Stark shift of H₂S at 300 kV/cm

Treat H₂S as a rigid rotor with principal axes a, b and c, ignoring nuclear spin. Its calculated dipole (B3LYP/def2-TZVPPD) is 0.97 D along the b axis. With no angular momentum about the field, a state is a function of the field's direction n = (x, y, z) in the frame (a, b, c). In GHz, with its rounded rotational constants, a coupling of 0.5034 per D·kV/cm and L = −i n×∇ on the unit sphere,

H = 310 L_x² + 267 L_y² + 143 L_z² − 146y.

Bound its lowest eigenvalue E, and how well 300 kV/cm orients the dipole. All claims are about this model, not about experiment.

Bounds, including derived ones and any figure marked "at least", are rounded outwards (lower ones down, upper ones up). Gaps and percentages come from the printed bounds.

The field term alone gives E ≥ −146. To use the kinetic energy, take Barta's bound E ≥ min Hψ/ψ with ψ = exp(k·n). The linear part of this local energy is (453k_y − 146)y, when k_x = k_z = 0, and the rest is −310(n×k)_x² − 267(n×k)_y² − 143(n×k)_z². Cancelling the linear part, with k ≈ (0, 0.322, 0), proves E ≥ −32.3. The better choice k = (0, 0.28, 0) has

Hψ/ψ ≈ −19.16y − 11.21x² − 24.3z².

Add 24.4(x² + y² + z² − 1), which is zero, and complete the squares:

13.19x² + 24.4(y − 0.3926)² + 0.096z² − 28.16.

Done in exact fractions, this gives E ≥ −28.2.

From above, k = (0, 0.314, 0) has |⟨n⟩| = coth 2|k| − 1/(2|k|) = 0.2040284, with |k| = 0.3140000, and energy (0.2040284/0.3140000)(226.5·0.314² − 146·0.314). Hence E ≤ −15.277.

For a convergent ladder, keep the spherical harmonics up to J, and within the rest replace the field term by its minimum, −146. That lowers H and leaves only shell J + 1 coupled; higher shells lie above 143(J + 2)(J + 3) − 146. At J = 0 the coupled levels solve E = −146²/[3(307.0 − E)], the rest of shell 1 lies at 264.0 and 431.0, and the bound is the least of all these.

J | lower | Ritz (upper) | gap/|E| | time
0 | −22 | 0 | 144% | 5 ms
1 | −15.34 | −15.17 | 1.1% | 6 ms
2 | −15.31327 | −15.31301 | 0.0017% | 6 ms
3 | −15.313251 | −15.313250 | 6.5×10⁻⁶% | 7 ms

So the exponentials miss E by 84% from below and 0.24% from above, and the ladder passes them at J = 0 and J = 2. Second-order perturbation theory, −(146²/453)/3 = −15.685, is too low by at least 0.37. Harmonic libration about the field, with quanta 204.3 and 300.9, gives half their sum less 146, or 106.6, too high by at least 120.

E is concave in the field, and its slope against the relative field is −146⟨cos⟩, for the angle between dipole and field. At 297 and 303 kV/cm it is at least −15.0155 and −15.6139, against at most −15.3132 midway. So (−15.0155 + 15.3132)/0.01 ≤ 146⟨cos⟩ ≤ (−15.3132 + 15.6139)/0.01, and for H₂S ⟨cos⟩ lies in [0.2039, 0.2060]. The next eigenvalue of this H, 410 above E without a field, lies in [404.2548, 404.2550] by the last row's matrices, which is 419.568 to 419.569 above it.

Gaps and ratios use the printed bounds unless stated. Intermediate decimals and uncertified values are each rounded from full precision. The comparisons with E use the table's best bounds, which are tighter than the worked exponentials'.